# Bounds from the two-particle reduced Hamiltonian: 7 electrons in 6 orbitals of the aminoxyl radical with the three bonds at N in one plane

The aminoxyl radical (H₂NO, SMILES N[O]), with the three bonds at N in one plane. Bond lengths in Å: N–O 1.28; N–H3, N–H4 1.02. We keep 7 electrons in 6 delocalized ROHF/cc-pVDZ orbitals of the doublet, named by their main parts, and freeze the other 10. Filled in the mean field: 1 = σ(N–H3) + σ(N–H4), 2 = σ(N–H3) − σ(N–H4), 3 = π(N–O). Half filled: 4 = π*(N–O). Empty: 5 = σ*(N–H3) + σ*(N–H4), 6 = σ*(N–H3) − σ*(N–H4).

H = Σ h_pq E_pq + ½ Σ (pq|rs) (E_pq E_rs − δ_qr E_ps), where E_pq = a†_p↑ a_q↑ + a†_p↓ a_q↓. It is defined by these rounded integrals, in units of 10 millihartree, with h_pq = h_qp and (pq|rs) = (qp|rs) = (rs|pq). Any others are zero.
h11 = −414, h22 = −370, h33 = −346, h44 = −276, h55 = −270, h66 = −279, h15 = −56, h26 = −58, h34 = −37
(11|11) = 69, (11|22) = 61, (11|33) = 52, (11|44) = 38, (11|55) = 57, (11|66) = 57, (22|22) = 61, (22|33) = 49, (22|44) = 37, (22|55) = 53, (22|66) = 58, (33|33) = 56, (33|44) = 50, (33|55) = 43, (33|66) = 48, (44|44) = 64, (44|55) = 33, (44|66) = 38, (55|55) = 53, (55|66) = 52, (66|66) = 58
(12|12) = 16, (13|13) = 6, (14|14) = 3, (15|15) = 11, (16|16) = 5, (23|23) = 2, (24|24) = 1, (25|25) = 7, (26|26) = 13, (34|34) = 14, (35|35) = 2, (36|36) = 1, (45|45) = 1, (46|46) = 1, (56|56) = 12
(11|15) = 13, (11|26) = 9, (11|34) = 14, (22|15) = 7, (22|26) = 8, (22|34) = 10, (33|15) = 11, (33|26) = 12, (33|34) = 5, (44|15) = 6, (44|26) = 8, (44|34) = −11, (55|15) = 7, (55|26) = 3, (55|34) = 10, (66|15) = 7, (66|26) = 9, (66|34) = 10
(12|25) = −5, (12|56) = 12, (13|14) = 4, (13|35) = 3, (13|45) = 2, (14|35) = 2, (14|45) = 1, (15|26) = 9, (15|34) = 5, (16|25) = 5, (16|56) = −2, (23|24) = 1, (23|36) = 1, (23|46) = 1, (24|36) = 1, (25|56) = −7, (26|34) = 3, (35|45) = 2, (36|46) = 1

Proved bounds are rounded outwards, and the gaps between them come from the printed numbers. Means, estimates and other approximate numbers below are rounded one at a time, so a list of them can miss its exact total in the last digit, and one that shows as zero may just be small. The bounds and gains that are used to compare choices come from unrounded coefficients, so a proof with rounded ones can differ from them. Choices that are combined are tuned again together, so their gains do not simply add.

The aim is to bound the lowest energy E of 7 electrons from below, with a proof that diagonalizes only a two-particle matrix.

## A trial state

H is small enough to diagonalize numerically, so we use the ground state and its energy to choose a short trial state, allowing up to nine configurations and 36 determinants in all. For an upper bound, mix these configurations, where |↑2↓2↑0⟩ means a†_1↑ a†_2↑ a†_2↓ a†_3↓ a†_4↑ a†_4↓ a†_5↑ acting on the vacuum, and so on:
φ1 = |222↑00⟩
φ2 = |↑↑2↑↓↓⟩ + |↑↓2↑↑↓⟩ − 2|↑↓2↑↓↑⟩ − 2|↓↑2↑↑↓⟩ + |↓↑2↑↓↑⟩ + |↓↓2↑↑↑⟩
φ3 = |202↑02⟩
φ4 = |022↑20⟩
φ5 = |202↑20⟩
φ6 = |↑2↑2↓0⟩ + |↑2↓2↑0⟩ − 2|↓2↑2↑0⟩
φ7 = |022↑02⟩
φ8 = |2↑↑20↓⟩ + |2↑↓20↑⟩ − 2|2↓↑20↑⟩
φ9 = 2|↑22↑↓0⟩ − |↑22↓↑0⟩ − |↓22↑↑0⟩
The determinant |222↑00⟩ has the energy −2·414 − 2·370 − 2·346 − 276 + 69 + 61 + 56 + 4·61 + 4·52 + 2·38 + 4·49 + 2·37 + 2·50 − 2·16 − 2·6 − 3 − 2·2 − 1 − 14 = −1518. By the Slater–Condon rules, the lower triangle of ⟨φi|H + 1518|φj⟩ is
φ1: 0
φ2: −54, 2724
φ3: 13, 18, 185
φ4: 11, 18, 0, 222
φ5: 7, 72, 12, 16, 154
φ6: 15, −21, 0, 9, 0, 903
φ7: 5, 72, 16, 12, 0, 0, 249
φ8: 9, −33, 6, 0, 0, 9, 0, 783
φ9: −3, −63, 0, 18, −15, 0, 6, 0, 672
Take ψ = 100 φ1 + 2 φ2 − 7 φ3 − 5 φ4 − 4 φ5 − 2 φ6 − 2 φ7 − φ8 + φ9. Then ⟨ψ|H + 1518|ψ⟩ = −33090 and ⟨ψ|ψ⟩ = 10178, so E ≤ −1518 − 33090/10178 ≤ −1521.25.

## Putting every pair in the lowest pair state

Each of N particles belongs to N − 1 pairs, so H is the sum over all pairs of M/(N − 1), where M = h(1) + h(2) + (N − 1) v(1, 2) is Coleman's reduced Hamiltonian for two particles, and v is the repulsion. If M's lowest eigenvalue is m, then M − m is a sum of projectors on pair states, each of which contributes the square of an operator that removes a pair. There are N(N − 1)/2 pairs, so E ≥ N m/2.

Write s12 for the singlet pair state of orbitals 1 and 2, t12 for their triplets, and so on. The diagonal of M is 2 h_pp + (N − 1)(pp|pp) for s_pp, and h_pp + h_qq + (N − 1)((pp|qq) ± (pq|pq)) for s_pq and t_pq. All eigenvalues below include the off-diagonal elements too, and were bounded in exact arithmetic.

With N = 7 electrons, the diagonal is
s11 −414, s12 −322, s13 −412, s14 −444, s15 −276, s16 −321, s22 −374, s23 −410, s24 −418, s25 −280, s26 −223, s33 −356, s34 −238, s35 −346, s36 −331, s44 −168, s45 −342, s46 −321, s55 −222, s56 −165, s66 −210
t12 −514, t13 −484, t14 −480, t15 −408, t16 −381, t23 −434, t24 −430, t25 −364, t26 −379, t34 −406, t35 −370, t36 −343, t45 −354, t46 −333, t56 −309
Its lowest singlet and triplet eigenvalues are at least −512.22 and −518.39, so E ≥ −3.5·518.39 = −1814.365.

The same can be done with the 5 holes. The completely filled state has the energy −835. Holes repel each other as electrons do, and their one-particle matrix is minus the Fock matrix of that state, h′_pq = −h_pq − Σ_r (2 (pq|rr) − (pr|rq)):
h′11 = −144, h′22 = −168, h′33 = −169, h′44 = −160, h′55 = −226, h′66 = −253, h′15 = −29, h′26 = −29, h′34 = −37

With N = 5 holes, the diagonal is
s11 −12, s12 −4, s13 −81, s14 −140, s15 −98, s16 −149, s22 −92, s23 −133, s24 −176, s25 −154, s26 −137, s33 −114, s34 −73, s35 −215, s36 −226, s44 −64, s45 −250, s46 −257, s55 −240, s56 −223, s66 −274
t12 −132, t13 −129, t14 −164, t15 −186, t16 −189, t23 −149, t24 −184, t25 −210, t26 −241, t34 −185, t35 −231, t36 −234, t45 −258, t46 −265, t56 −319
Its lowest singlet and triplet eigenvalues are at least −318.17 and −321.59, so E ≥ −835 − 2.5·321.59 = −1638.975.

Holes do better, so go on with holes. The bound is still about 117.7 below the upper bound.

## Limits on how the pairs can be distributed

From now on let s12 and t12 also stand for the mean numbers of hole pairs in those states, and n1 for the mean number of holes in orbital 1. Counting pairs gives 4 n1 = 2 s11 + Σ_q (s1q + t1q), over q ≠ 1. The bound lets all 10 pairs sit in one state, which fermions can't do. None of these quantities can be negative:
- 4 − Σ s, summed over all singlet states, which is half the excess of the total spin squared over its least value.
- 1 − n_p + s_pp, 2 − n_p − n_q + 2 s_pq and 6 − 3 n_p − 3 n_q + 2 t_pq, from squaring the operators that add a pair of holes (the D condition).
- n_p − 2 s_pp, n_p + s_pq − t_pq and 3 n_p − 3 s_pq − t_pq, from squaring the operators that flip a spin in p, or move a particle from p to q without or with a spin matrix (the G condition).
Subtracting any positive multiples of them from H only lowers it, and changes only the diagonal of M and a constant. Subtracting x s_pq or x t_pq lowers that element by 4x, and subtracting x n_p lowers each element by x for each of its particles in p.

Optimizing all 103 quantities together shows that they could raise the bound to about −1560.58 (computed, not proved), and we look for a short proof that comes close to that. We add a few quantities at a time, and stop when the rest would close little of the gap to the upper bound.

## Round 1

The bound so far would be reached by about these numbers of pairs, after sharing out any under 0.1 among the rest:
t56 = 10
They imply n ≈ (0.00, 0.00, 0.00, 0.00, 2.50, 2.50), against (0.01, 0.02, 0.00, 1.00, 1.98, 1.98) in ψ. That puts more than two holes in orbitals 5 and 6. By itself a quantity can help only if it is negative for these numbers, and it can be used most heavily if it is nearly zero in ψ. Each table has a selection of the quantities not yet subtracted. Of those that are clearly negative, it has up to seven that are most negative compared with their effect on M, and any with Σ s. Of those that are clearly positive, it has the one that is smallest in ψ. The last column is what each quantity would add alone, with the best multiples (computed, not proved).

| quantity | for these numbers | in ψ | gain |
| --- | --- | --- | --- |
| 4 − Σ s | 4.00 | 0.00 | 0.0 |
| 1 − n5 + s55 | −1.50 | 0.00 | 3.1 |
| 1 − n6 + s66 | −1.50 | 0.01 | 2.3 |
| 2 − n5 − n6 + 2 s56 | −3.00 | 0.01 | 28.1 |
| n5 + s56 − t56 | −7.50 | 0.02 | 7.0 |
| 3 n5 − 3 s56 − t56 | −2.50 | 0.04 | 2.7 |
| n6 + s56 − t56 | −7.50 | 0.02 | 5.9 |
| 3 n6 − 3 s56 − t56 | −2.50 | 0.04 | 1.7 |

Optimizing these together, and leaving out those that add little, leads us to subtract
11.3(4 − Σ s) + 28.1(2 − n5 − n6 + 2 s56) + 7.3(3 n5 − 3 s56 − t56) + 5.5(3 n6 − 3 s56 − t56)

This leaves the constant 101.4 to pay, and the diagonal of M becomes
s11 33.2, s12 41.2, s13 −35.8, s14 −94.8, s15 −46.6, s16 −92.2, s22 −46.8, s23 −87.8, s24 −130.8, s25 −102.6, s26 −80.2, s33 −68.8, s34 −27.8, s35 −163.6, s36 −169.2, s44 −18.8, s45 −198.6, s46 −200.2, s55 −182.4, s56 −231.2, s66 −205.6
t12 −132, t13 −129, t14 −164, t15 −179.8, t16 −177.4, t23 −149, t24 −184, t25 −203.8, t26 −229.4, t34 −185, t35 −224.8, t36 −222.4, t45 −251.8, t46 −253.4, t56 −250
Its lowest singlet and triplet eigenvalues are at least −254.42 and −254.58, so E ≥ −835 − 2.5·254.58 − 101.4 = −1572.85.

## Round 2

The bound so far would be reached by about these numbers of pairs, after sharing out any under 0.1 among the rest:
s25 = 0.12, s26 = 0.13, s55 = 1.05, s56 = 1.09, s66 = 1.61, t25 = 0.13, t45 = 1.89, t46 = 0.9, t56 = 3.08
They imply n ≈ (0.00, 0.10, 0.00, 0.70, 2.10, 2.11).

| quantity | for these numbers | in ψ | gain |
| --- | --- | --- | --- |
| 1 − n4 + s44 | 0.30 | 0.00 | 0.0 |
| n6 − 2 s66 | −1.12 | 0.01 | 2.2 |
| 6 − 3 n2 − 3 n6 + 2 t26 | −0.60 | 0.01 | 1.6 |
| 2 − n4 − n5 + 2 s45 | −0.80 | 0.01 | 5.1 |
| n4 + s45 − t45 | −1.19 | 0.01 | 2.7 |
| 2 − n4 − n6 + 2 s46 | −0.80 | 0.01 | 5.2 |
| 6 − 3 n4 − 3 n6 + 2 t46 | −0.61 | 0.02 | 0.1 |
| 6 − 3 n5 − 3 n6 + 2 t56 | −0.46 | 0.00 | 3.0 |

Optimizing these together with the ones subtracted earlier, and leaving out those that add little, leads us to subtract, in all,
11.2(4 − Σ s) + 2.2(n6 − 2 s66) + 6.4(2 − n4 − n5 + 2 s45) + 6.5(2 − n4 − n6 + 2 s46) + 30.3(2 − n5 − n6 + 2 s56) + 8.8(3 n5 − 3 s56 − t56) + 6.4(3 n6 − 3 s56 − t56)

This leaves the constant 131.2 to pay, and the diagonal of M becomes
s11 32.8, s12 40.8, s13 −36.2, s14 −82.3, s15 −42.9, s16 −88.8, s22 −47.2, s23 −88.2, s24 −118.3, s25 −98.9, s26 −76.8, s33 −69.2, s34 −15.3, s35 −159.9, s36 −165.8, s44 6.6, s45 −233.2, s46 −235.9, s55 −174.6, s56 −212.5, s66 −180.8
t12 −132, t13 −129, t14 −151.1, t15 −175.7, t16 −173.6, t23 −149, t24 −171.1, t25 −199.7, t26 −225.6, t34 −172.1, t35 −220.7, t36 −218.6, t45 −234.8, t46 −236.7, t56 −232.5
Its lowest singlet and triplet eigenvalues are at least −238.25 and −238.18, so E ≥ −835 − 2.5·238.25 − 131.2 = −1561.825.

## Where the slack is

As we saw, all the quantities together give about −1560.58. They only change the diagonal of M. The full D, Q and G conditions, whose squares also mix different orbitals, would give about −1521.81 with the same limit on the spin (both computed, not proved).

The lower bound is at most 40.58 below the upper bound. Evaluating each nonnegative part in ψ shows where that slack lies.

| part | slack |
| --- | --- |
| 11.2(4 − Σ s) | 0.00 |
| 2.2(n6 − 2 s66) | 0.01 |
| 6.4(2 − n4 − n5 + 2 s45) | 0.06 |
| 6.5(2 − n4 − n6 + 2 s46) | 0.05 |
| 30.3(2 − n5 − n6 + 2 s56) | 0.21 |
| 8.8(3 n5 − 3 s56 − t56) | 0.31 |
| 6.4(3 n6 − 3 s56 − t56) | 0.23 |
| the pairs above the lowest eigenvalue of M | 39.70 |
| rounding of the total and of the rows above | 0.01 |

## Result

So, rounding outwards, −1561.83 ≤ E ≤ −1521.25 is proved for this Hamiltonian. The window is 40.58 wide (about 406 millihartree). Diagonalizing in floating point gives E ≈ −1521.47, which isn't part of the proof.

# The same method for 7 electrons in 6 orbitals of the aminoxyl radical with the three bonds at N each 32° out of plane

The aminoxyl radical (H₂NO, SMILES N[O]), with the three bonds at N each 32° out of plane. Bond lengths in Å: N–H3, N–H4 1.02. We keep 7 electrons in 6 delocalized ROHF/cc-pVDZ orbitals of the doublet, named by their main parts, and freeze the other 10. Filled in the mean field: 1 = σ(N–H3) + σ(N–H4) + sp(N), 2 = σ(N–H3) − σ(N–H4), 3 = sp(N). Half filled: 4 = p(O). Empty: 5 = σ*(N–H3) + σ*(N–H4), 6 = σ*(N–H3) − σ*(N–H4). Only the repulsion integrals that round to at least 30 millihartree in size are kept, and the mean field of the others is included in h.

H = Σ h_pq E_pq + ½ Σ (pq|rs) (E_pq E_rs − δ_qr E_ps), where E_pq = a†_p↑ a_q↑ + a†_p↓ a_q↓. It is defined by these rounded integrals, in units of 10 millihartree, with h_pq = h_qp and (pq|rs) = (qp|rs) = (rs|pq). Any others are zero.
h11 = −419, h22 = −370, h33 = −360, h44 = −274, h55 = −280, h66 = −286, h13 = −6, h14 = −5, h15 = −55, h26 = −52, h34 = 23, h35 = 5
(11|11) = 70, (11|22) = 61, (11|33) = 54, (11|44) = 36, (11|55) = 59, (11|66) = 57, (22|22) = 61, (22|33) = 51, (22|44) = 36, (22|55) = 54, (22|66) = 57, (33|33) = 62, (33|44) = 43, (33|55) = 47, (33|66) = 51, (44|44) = 71, (44|55) = 34, (44|66) = 35, (55|55) = 55, (55|66) = 53, (66|66) = 57
(12|12) = 14, (13|13) = 7, (15|15) = 11, (16|16) = 5, (23|23) = 3, (25|25) = 6, (26|26) = 14, (34|34) = 9, (35|35) = 3, (36|36) = 4, (56|56) = 10
(11|14) = 3, (11|15) = 14, (11|26) = 7, (11|34) = −8, (22|15) = 8, (22|26) = 7, (22|34) = −7, (33|13) = 6, (33|15) = 10, (33|26) = 13, (33|34) = −8, (33|35) = −5, (44|15) = 4, (44|26) = 5, (44|34) = 12, (44|45) = 3, (55|13) = −3, (55|14) = 3, (55|15) = 9, (55|26) = 3, (55|34) = −6, (66|15) = 6, (66|26) = 7, (66|34) = −7
(12|25) = −3, (12|36) = 6, (12|46) = −3, (12|56) = 10, (13|14) = −3, (13|26) = 5, (13|34) = −3, (15|26) = 9, (15|34) = −3, (15|35) = −3, (16|23) = 3, (16|25) = 5, (16|56) = −3, (25|56) = −5, (26|34) = −3, (26|35) = −4, (36|56) = 4

The aim is to bound the lowest energy E of 7 electrons from below, with a proof that diagonalizes only a two-particle matrix.

## A trial state

H is small enough to diagonalize numerically, so we use the ground state and its energy to choose a short trial state, allowing up to nine configurations and 36 determinants in all. For an upper bound, mix these configurations, where |2↑↑20↓⟩ means a†_1↑ a†_1↓ a†_2↑ a†_3↑ a†_4↑ a†_4↓ a†_6↓ acting on the vacuum, and so on:
φ1 = |222↑00⟩
φ2 = |202↑02⟩
φ3 = |↑↓2↑↑↓⟩ − |↑↓2↑↓↑⟩ − |↓↑2↑↑↓⟩ + |↓↑2↑↓↑⟩
φ4 = |022↑20⟩
φ5 = |2↑↑↑↓↓⟩ − |2↑↓↑↑↓⟩ − |2↓↑↑↓↑⟩ + |2↓↓↑↑↑⟩
φ6 = |202↑20⟩
φ7 = |2↑↑20↓⟩ − |2↓↑20↑⟩
φ8 = |220↑02⟩
φ9 = |↑22↑↓0⟩ − |↓22↑↑0⟩
The determinant |222↑00⟩ has the energy −2·419 − 2·370 − 2·360 − 274 + 70 + 61 + 62 + 4·61 + 4·54 + 2·36 + 4·51 + 2·36 + 2·43 − 2·14 − 2·7 − 2·3 − 9 = −1542. By the Slater–Condon rules, the lower triangle of ⟨φi|H + 1542|φj⟩ is
φ1: 0
φ2: 14, 162
φ3: −28, 22, 836
φ4: 11, 0, 22, 227
φ5: −16, −16, 6, 0, 652
φ6: 6, 10, 30, 14, 0, 152
φ7: −6, −6, 6, 0, 6, 0, 263
φ8: 4, 3, 0, 0, 0, 0, 0, 154
φ9: −4, 0, −18, 6, 8, −6, 0, 0, 242
Take ψ = 50 φ1 − 4 φ2 + 2 φ3 − 2 φ4 + φ5 − 2 φ6 + φ7 − φ8 + φ9. Then ⟨ψ|H + 1542|ψ⟩ = −9129 and ⟨ψ|ψ⟩ = 2549, so E ≤ −1542 − 9129/2549 ≤ −1545.58.

## Putting every pair in the lowest pair state

All eigenvalues below include the off-diagonal elements too, and were bounded in exact arithmetic.

With N = 7 electrons, the diagonal is
s11 −418, s12 −339, s13 −413, s14 −477, s15 −279, s16 −333, s22 −374, s23 −406, s24 −428, s25 −290, s26 −230, s33 −348, s34 −322, s35 −340, s36 −316, s44 −122, s45 −350, s46 −350, s55 −230, s56 −188, s66 −230
t12 −507, t13 −497, t14 −477, t15 −411, t16 −393, t23 −442, t24 −428, t25 −362, t26 −398, t34 −430, t35 −376, t36 −364, t45 −350, t46 −350, t56 −308
Its lowest singlet and triplet eigenvalues are at least −521.55 and −513.9, so E ≥ −3.5·521.55 = −1825.425.

The same can be done with the 5 holes. The completely filled state has the energy −862. Holes repel each other as electrons do, and their one-particle matrix is minus the Fock matrix of that state, h′_pq = −h_pq − Σ_r (2 (pq|rr) − (pr|rq)):
h′11 = −148, h′22 = −172, h′33 = −168, h′44 = −156, h′55 = −239, h′66 = −244, h′13 = 3, h′14 = −7, h′15 = −30, h′26 = −23, h′34 = 26, h′35 = 4, h′45 = −3

With N = 5 holes, the diagonal is
s11 −16, s12 −20, s13 −72, s14 −160, s15 −107, s16 −144, s22 −100, s23 −124, s24 −184, s25 −171, s26 −132, s33 −88, s34 −116, s35 −207, s36 −192, s44 −28, s45 −259, s46 −260, s55 −258, s56 −231, s66 −260
t12 −132, t13 −128, t14 −160, t15 −195, t16 −184, t23 −148, t24 −184, t25 −219, t26 −244, t34 −188, t35 −231, t36 −224, t45 −259, t46 −260, t56 −311
Its lowest singlet and triplet eigenvalues are at least −310.9 and −316.05, so E ≥ −862 − 2.5·316.05 = −1652.125.

Holes do better, so go on with holes. The bound is still about 106.5 below the upper bound.

## Limits on how the pairs can be distributed

From now on let s12 and t12 also stand for the mean numbers of hole pairs in those states, and n1 for the mean number of holes in orbital 1. Counting pairs gives 4 n1 = 2 s11 + Σ_q (s1q + t1q), over q ≠ 1. None of these quantities can be negative:
- 4 − Σ s, summed over all singlet states, which is half the excess of the total spin squared over its least value.
- 1 − n_p + s_pp, 2 − n_p − n_q + 2 s_pq and 6 − 3 n_p − 3 n_q + 2 t_pq, from squaring the operators that add a pair of holes (the D condition).
- n_p − 2 s_pp, n_p + s_pq − t_pq and 3 n_p − 3 s_pq − t_pq, from squaring the operators that flip a spin in p, or move a particle from p to q without or with a spin matrix (the G condition).
Subtracting x s_pq or x t_pq lowers that element by 4x, and subtracting x n_p lowers each element by x for each of its particles in p.

Optimizing all 103 quantities together shows that they could raise the bound to about −1588.59 (computed, not proved), and we look for a short proof that comes close to that.

## Round 1

The bound so far would be reached by about these numbers of pairs, after sharing out any under 0.1 among the rest:
t36 = 0.11, t56 = 9.89
They imply n ≈ (0.00, 0.00, 0.03, 0.00, 2.47, 2.50), against (0.01, 0.02, 0.00, 1.00, 1.99, 1.98) in ψ. That puts more than two holes in orbitals 5 and 6. The last column is what each quantity would add alone, with the best multiples (computed, not proved).

| quantity | for these numbers | in ψ | gain |
| --- | --- | --- | --- |
| 4 − Σ s | 4.00 | 0.00 | 0.0 |
| 1 − n5 + s55 | −1.47 | 0.00 | 4.1 |
| 1 − n6 + s66 | −1.50 | 0.01 | 3.7 |
| 2 − n5 − n6 + 2 s56 | −2.97 | 0.01 | 23.2 |
| n5 + s56 − t56 | −7.42 | 0.03 | 9.9 |
| 3 n5 − 3 s56 − t56 | −2.47 | 0.04 | 3.4 |
| n6 + s56 − t56 | −7.39 | 0.02 | 9.4 |
| 3 n6 − 3 s56 − t56 | −2.39 | 0.02 | 2.8 |

Optimizing these together, and leaving out those that add little, leads us to subtract
9.7(4 − Σ s) + 25.7(2 − n5 − n6 + 2 s56) + 7(3 n5 − 3 s56 − t56) + 5.2(3 n6 − 3 s56 − t56)

This leaves the constant 90.2 to pay, and the diagonal of M becomes
s11 22.8, s12 18.8, s13 −33.2, s14 −121.2, s15 −63.5, s16 −95.1, s22 −61.2, s23 −85.2, s24 −145.2, s25 −127.5, s26 −83.1, s33 −49.2, s34 −77.2, s35 −163.5, s36 −143.1, s44 10.8, s45 −215.5, s46 −211.1, s55 −209.8, s56 −236.6, s66 −201
t12 −132, t13 −128, t14 −160, t15 −190.3, t16 −173.9, t23 −148, t24 −184, t25 −214.3, t26 −233.9, t34 −188, t35 −226.3, t36 −213.9, t45 −254.3, t46 −249.9, t56 −247.4
Its lowest singlet and triplet eigenvalues are at least −257.81 and −257.94, so E ≥ −862 − 2.5·257.94 − 90.2 = −1597.05.

## Round 2

The bound so far would be reached by about these numbers of pairs, after sharing out any under 0.1 among the rest:
s55 = 1.44, s56 = 1.12, s66 = 1.36, t45 = 1.35, t46 = 1.51, t56 = 3.22
They imply n ≈ (0.00, 0.00, 0.00, 0.72, 2.14, 2.14).

| quantity | for these numbers | in ψ | gain |
| --- | --- | --- | --- |
| 1 − n4 + s44 | 0.29 | 0.00 | 0.0 |
| n5 − 2 s55 | −0.74 | 0.01 | 0.7 |
| n6 − 2 s66 | −0.58 | 0.01 | 0.4 |
| 6 − 3 n1 − 3 n5 + 2 t15 | −0.43 | 0.02 | 1.5 |
| 2 − n4 − n5 + 2 s45 | −0.86 | 0.01 | 2.1 |
| n4 + s45 − t45 | −0.64 | 0.01 | 0.5 |
| 2 − n4 − n6 + 2 s46 | −0.86 | 0.01 | 3.3 |
| n4 + s46 − t46 | −0.80 | 0.01 | 0.9 |

Optimizing these together with the ones subtracted earlier, and leaving out those that add little, leads us to subtract, in all,
12.6(4 − Σ s) + 5.3(n4 + s45 − t45) + 1.2(2 − n4 − n6 + 2 s46) + 5.2(n4 + s46 − t46) + 29.8(2 − n5 − n6 + 2 s56) + 8.2(3 n5 − 3 s56 − t56) + 6.8(3 n6 − 3 s56 − t56)

This leaves the constant 112.4 to pay, and the diagonal of M becomes
s11 34.4, s12 30.4, s13 −21.6, s14 −118.9, s15 −51.4, s16 −83, s22 −49.6, s23 −73.6, s24 −142.9, s25 −115.4, s26 −71, s33 −37.6, s34 −74.9, s35 −151.4, s36 −131, s44 3.8, s45 −233.9, s46 −238.7, s55 −197.2, s56 −223.2, s66 −188.4
t12 −132, t13 −128, t14 −169.3, t15 −189.8, t16 −173.4, t23 −148, t24 −193.3, t25 −213.8, t26 −233.4, t34 −197.3, t35 −225.8, t36 −213.4, t45 −241.9, t46 −237.9, t56 −235.2
Its lowest singlet and triplet eigenvalues are at least −246.55 and −246.55, so E ≥ −862 − 2.5·246.55 − 112.4 = −1590.775.

## Where the slack is

As we saw, all the quantities together give about −1588.59. They only change the diagonal of M. The full D, Q and G conditions, whose squares also mix different orbitals, would give about −1546.39 with the same limit on the spin (both computed, not proved).

The lower bound is at most 45.20 below the upper bound.

| part | slack |
| --- | --- |
| 12.6(4 − Σ s) | 0.00 |
| 5.3(n4 + s45 − t45) | 0.04 |
| 1.2(2 − n4 − n6 + 2 s46) | 0.01 |
| 5.2(n4 + s46 − t46) | 0.06 |
| 29.8(2 − n5 − n6 + 2 s56) | 0.40 |
| 8.2(3 n5 − 3 s56 − t56) | 0.37 |
| 6.8(3 n6 − 3 s56 − t56) | 0.16 |
| the pairs above the lowest eigenvalue of M | 44.16 |

## Result

So, rounding outwards, −1590.78 ≤ E ≤ −1545.58 is proved for this Hamiltonian. The window is 45.20 wide (about 452 millihartree). Diagonalizing in floating point gives E ≈ −1546.04, which isn't part of the proof.

# The same method for 7 electrons in 6 orbitals of the aminoxyl radical with the three bonds at N each 40° out of plane

The aminoxyl radical (H₂NO, SMILES N[O]), with the three bonds at N each 40° out of plane. Bond lengths in Å: N–H3, N–H4 1.02. We keep 7 electrons in 6 delocalized ROHF/cc-pVDZ orbitals of the doublet, named by their main parts, and freeze the other 10. Filled in the mean field: 1 = σ(N–H3) + σ(N–H4) + sp(N), 2 = σ(N–H3) − σ(N–H4), 3 = sp(N). Half filled: 4 = p(O). Empty: 5 = σ*(N–H3) + σ*(N–H4), 6 = σ*(N–H3) − σ*(N–H4). Only the repulsion integrals that round to at least 30 millihartree in size are kept, and the mean field of the others is included in h.

H = Σ h_pq E_pq + ½ Σ (pq|rs) (E_pq E_rs − δ_qr E_ps), where E_pq = a†_p↑ a_q↑ + a†_p↓ a_q↓. It is defined by these rounded integrals, in units of 10 millihartree, with h_pq = h_qp and (pq|rs) = (qp|rs) = (rs|pq). Any others are zero.
h11 = −421, h22 = −370, h33 = −364, h44 = −279, h55 = −285, h66 = −286, h13 = −3, h14 = 11, h15 = −51, h26 = −47, h34 = −22, h35 = 6, h45 = 6
(11|11) = 70, (11|22) = 61, (11|33) = 53, (11|44) = 37, (11|55) = 60, (11|66) = 57, (22|22) = 61, (22|33) = 52, (22|44) = 37, (22|55) = 54, (22|66) = 57, (33|33) = 63, (33|44) = 42, (33|55) = 47, (33|66) = 50, (44|44) = 72, (44|55) = 35, (44|66) = 36, (55|55) = 56, (55|66) = 53, (66|66) = 57
(12|12) = 13, (13|13) = 7, (15|15) = 11, (16|16) = 5, (23|23) = 3, (25|25) = 5, (26|26) = 14, (34|34) = 8, (35|35) = 4, (36|36) = 5, (56|56) = 10
(11|14) = −5, (11|15) = 13, (11|26) = 6, (11|34) = 7, (22|14) = −3, (22|15) = 8, (22|26) = 7, (22|34) = 6, (33|13) = 6, (33|15) = 9, (33|26) = 12, (33|34) = 8, (33|35) = −6, (33|45) = −3, (44|13) = −3, (44|14) = 4, (44|15) = 3, (44|26) = 3, (44|34) = −11, (55|13) = −3, (55|14) = −4, (55|15) = 9, (55|34) = 5, (66|14) = −3, (66|15) = 5, (66|26) = 5, (66|34) = 6
(12|36) = 6, (12|56) = 9, (13|26) = 6, (13|34) = 4, (15|26) = 9, (15|35) = −3, (15|45) = −3, (16|23) = 3, (16|25) = 4, (16|56) = −4, (25|56) = −4, (26|34) = 3, (26|35) = −5, (26|45) = −3, (36|56) = 4

The aim is to bound the lowest energy E of 7 electrons from below, with a proof that diagonalizes only a two-particle matrix.

## A trial state

H is small enough to diagonalize numerically, so we use the ground state and its energy to choose a short trial state, allowing up to nine configurations and 36 determinants in all. For an upper bound, mix these configurations, where |2↑20↑↓⟩ means a†_1↑ a†_1↓ a†_2↑ a†_3↑ a†_3↓ a†_5↑ a†_6↓ acting on the vacuum, and so on:
φ1 = |222↑00⟩
φ2 = |202↑02⟩
φ3 = |↑↑2↑↓↓⟩ + |↑↓2↑↑↓⟩ − 2|↑↓2↑↓↑⟩ − 2|↓↑2↑↑↓⟩ + |↓↑2↑↓↑⟩ + |↓↓2↑↑↑⟩
φ4 = |022↑20⟩
φ5 = |2↑↑↑↓↓⟩ − |2↑↓↑↑↓⟩ − |2↓↑↑↓↑⟩ + |2↓↓↑↑↑⟩
φ6 = |202↑20⟩
φ7 = |220↑02⟩
φ8 = |2↑20↑↓⟩ − |2↓20↑↑⟩
φ9 = |2↑↑20↓⟩ − |2↓↑20↑⟩
The determinant |222↑00⟩ has the energy −2·421 − 2·370 − 2·364 − 279 + 70 + 61 + 63 + 4·61 + 4·53 + 2·37 + 4·52 + 2·37 + 2·42 − 2·13 − 2·7 − 2·3 − 8 = −1553. By the Slater–Condon rules, the lower triangle of ⟨φi|H + 1553|φj⟩ is
φ1: 0
φ2: 14, 150
φ3: −54, 0, 2508
φ4: 11, 0, 0, 224
φ5: −20, −20, 18, 0, 650
φ6: 5, 10, 54, 13, 0, 139
φ7: 5, 3, 0, 0, 0, 0, 164
φ8: 6, 6, 6, 0, 34, 0, 0, 313
φ9: 6, 6, 0, 0, 6, 0, 0, 0, 262
Take ψ = 100 φ1 − 8 φ2 + 2 φ3 − 5 φ4 + 3 φ5 − 3 φ6 − 3 φ7 − 2 φ8 − 2 φ9. Then ⟨ψ|H + 1553|ψ⟩ = −40293 and ⟨ψ|ψ⟩ = 10207, so E ≤ −1553 − 40293/10207 ≤ −1556.94.

## Putting every pair in the lowest pair state

All eigenvalues below include the off-diagonal elements too, and were bounded in exact arithmetic.

With N = 7 electrons, the diagonal is
s11 −422, s12 −347, s13 −425, s14 −478, s15 −280, s16 −335, s22 −374, s23 −404, s24 −427, s25 −301, s26 −230, s33 −350, s34 −343, s35 −343, s36 −320, s44 −126, s45 −354, s46 −349, s55 −234, s56 −193, s66 −230
t12 −503, t13 −509, t14 −478, t15 −412, t16 −395, t23 −440, t24 −427, t25 −361, t26 −398, t34 −439, t35 −391, t36 −380, t45 −354, t46 −349, t56 −313
Its lowest singlet and triplet eigenvalues are at least −524.15 and −527.16, so E ≥ −3.5·527.16 = −1845.06.

The same can be done with the 5 holes. The completely filled state has the energy −877. Holes repel each other as electrons do, and their one-particle matrix is minus the Fock matrix of that state, h′_pq = −h_pq − Σ_r (2 (pq|rr) − (pr|rq)):
h′11 = −149, h′22 = −178, h′33 = −160, h′44 = −159, h′55 = −239, h′66 = −243, h′13 = 6, h′14 = 11, h′15 = −25, h′26 = −11, h′34 = −23, h′35 = 4

With N = 5 holes, the diagonal is
s11 −18, s12 −31, s13 −69, s14 −160, s15 −104, s16 −144, s22 −112, s23 −118, s24 −189, s25 −181, s26 −137, s33 −68, s34 −119, s35 −195, s36 −183, s44 −30, s45 −258, s46 −258, s55 −254, s56 −230, s66 −258
t12 −135, t13 −125, t14 −160, t15 −192, t16 −184, t23 −142, t24 −189, t25 −221, t26 −249, t34 −183, t35 −227, t36 −223, t45 −258, t46 −258, t56 −310
Its lowest singlet and triplet eigenvalues are at least −311.27 and −317.35, so E ≥ −877 − 2.5·317.35 = −1670.375.

Holes do better, so go on with holes. The bound is still about 113.4 below the upper bound.

## Limits on how the pairs can be distributed

From now on let s12 and t12 also stand for the mean numbers of hole pairs in those states, and n1 for the mean number of holes in orbital 1. Counting pairs gives 4 n1 = 2 s11 + Σ_q (s1q + t1q), over q ≠ 1. None of these quantities can be negative:
- 4 − Σ s, summed over all singlet states, which is half the excess of the total spin squared over its least value.
- 1 − n_p + s_pp, 2 − n_p − n_q + 2 s_pq and 6 − 3 n_p − 3 n_q + 2 t_pq, from squaring the operators that add a pair of holes (the D condition).
- n_p − 2 s_pp, n_p + s_pq − t_pq and 3 n_p − 3 s_pq − t_pq, from squaring the operators that flip a spin in p, or move a particle from p to q without or with a spin matrix (the G condition).
Subtracting x s_pq or x t_pq lowers that element by 4x, and subtracting x n_p lowers each element by x for each of its particles in p.

Optimizing all 103 quantities together shows that they could raise the bound to about −1602.35 (computed, not proved), and we look for a short proof that comes close to that.

## Round 1

The bound so far would be reached by about these numbers of pairs, after sharing out any under 0.1 among the rest:
t12 = 0.12, t56 = 9.88
They imply n ≈ (0.03, 0.03, 0.00, 0.00, 2.47, 2.47), against (0.01, 0.02, 0.01, 1.00, 1.98, 1.98) in ψ. That puts more than two holes in orbitals 5 and 6. The last column is what each quantity would add alone, with the best multiples (computed, not proved).

| quantity | for these numbers | in ψ | gain |
| --- | --- | --- | --- |
| 4 − Σ s | 4.00 | 0.00 | 0.0 |
| 1 − n5 + s55 | −1.47 | 0.00 | 4.9 |
| 1 − n6 + s66 | −1.47 | 0.01 | 4.2 |
| 2 − n5 − n6 + 2 s56 | −2.94 | 0.01 | 23.3 |
| n5 + s56 − t56 | −7.41 | 0.02 | 11.9 |
| 3 n5 − 3 s56 − t56 | −2.47 | 0.05 | 4.1 |
| n6 + s56 − t56 | −7.41 | 0.02 | 10.9 |
| 3 n6 − 3 s56 − t56 | −2.47 | 0.03 | 3.2 |

Optimizing these together, and leaving out those that add little, leads us to subtract
9.5(4 − Σ s) + 25.7(2 − n5 − n6 + 2 s56) + 7.7(3 n5 − 3 s56 − t56) + 4.5(3 n6 − 3 s56 − t56)

This leaves the constant 89.4 to pay, and the diagonal of M becomes
s11 20, s12 7, s13 −31, s14 −122, s15 −63.4, s16 −93.8, s22 −74, s23 −80, s24 −151, s25 −140.4, s26 −86.8, s33 −30, s34 −81, s35 −154.4, s36 −132.8, s44 8, s45 −217.4, s46 −207.8, s55 −210.8, s56 −236.4, s66 −195.6
t12 −135, t13 −125, t14 −160, t15 −189.4, t16 −171.8, t23 −142, t24 −189, t25 −218.4, t26 −236.8, t34 −183, t35 −224.4, t36 −210.8, t45 −255.4, t46 −245.8, t56 −246.4
Its lowest singlet and triplet eigenvalues are at least −258.86 and −258.81, so E ≥ −877 − 2.5·258.86 − 89.4 = −1613.55.

## Round 2

The bound so far would be reached by about these numbers of pairs, after sharing out any under 0.1 among the rest:
s55 = 1.5, s56 = 1.06, s66 = 1.28, t23 = 0.3, t24 = 0.13, t25 = 0.53, t45 = 0.55, t46 = 1.47, t56 = 3.18
They imply n ≈ (0.00, 0.24, 0.08, 0.54, 2.08, 2.07).

| quantity | for these numbers | in ψ | gain |
| --- | --- | --- | --- |
| n5 − 2 s55 | −0.92 | 0.01 | 1.1 |
| n6 − 2 s66 | −0.49 | 0.01 | 0.3 |
| 6 − 3 n2 − 3 n6 + 2 t26 | −0.92 | 0.01 | 1.5 |
| 3 n3 − 3 s35 − t35 | 0.23 | 0.00 | 0.0 |
| 2 − n4 − n5 + 2 s45 | −0.62 | 0.01 | 1.8 |
| 6 − 3 n4 − 3 n5 + 2 t45 | −0.75 | 0.02 | 0.1 |
| 2 − n4 − n6 + 2 s46 | −0.61 | 0.01 | 2.7 |
| n4 + s46 − t46 | −0.93 | 0.01 | 1.3 |

Optimizing these together with the ones subtracted earlier, and leaving out those that add little, leads us to subtract, in all,
1.4(4 − Σ s) + 5.4(n5 − 2 s55) + 6.9(n6 − 2 s66) + 1.2(6 − 3 n2 − 3 n6 + 2 t26) + 1.4(n4 + s46 − t46) + 23.8(2 − n5 − n6 + 2 s56) + 7.4(3 n5 − 3 s56 − t56) + 7.7(3 n6 − 3 s56 − t56)

This leaves the constant 60.4 to pay, and the diagonal of M becomes
s11 −12.4, s12 −21.8, s13 −63.4, s14 −155.8, s15 −102.2, s16 −141, s22 −99.2, s23 −108.8, s24 −181.2, s25 −175.6, s26 −130.4, s33 −62.4, s34 −114.8, s35 −193.2, s36 −180, s44 −27.2, s45 −257.6, s46 −262, s55 −212.8, s56 −240, s66 −202.4
t12 −131.4, t13 −125, t14 −161.4, t15 −195.8, t16 −186.6, t23 −138.4, t24 −186.8, t25 −221.2, t26 −257.6, t34 −184.4, t35 −230.8, t36 −225.6, t45 −263.2, t46 −256.4, t56 −256
Its lowest singlet and triplet eigenvalues are at least −267.34 and −267.36, so E ≥ −877 − 2.5·267.36 − 60.4 = −1605.8.

## Where the slack is

As we saw, all the quantities together give about −1602.35. They only change the diagonal of M. The full D, Q and G conditions, whose squares also mix different orbitals, would give about −1557.84 with the same limit on the spin (both computed, not proved).

The lower bound is at most 48.86 below the upper bound.

| part | slack |
| --- | --- |
| 1.4(4 − Σ s) | 0.00 |
| 5.4(n5 − 2 s55) | 0.05 |
| 6.9(n6 − 2 s66) | 0.07 |
| 1.2(6 − 3 n2 − 3 n6 + 2 t26) | 0.01 |
| 1.4(n4 + s46 − t46) | 0.02 |
| 23.8(2 − n5 − n6 + 2 s56) | 0.22 |
| 7.4(3 n5 − 3 s56 − t56) | 0.40 |
| 7.7(3 n6 − 3 s56 − t56) | 0.22 |
| the pairs above the lowest eigenvalue of M | 47.87 |

## Result

So −1605.80 ≤ E ≤ −1556.94 is proved for this Hamiltonian. The window is 48.86 wide (about 489 millihartree). Diagonalizing in floating point gives E ≈ −1557.34, which isn't part of the proof.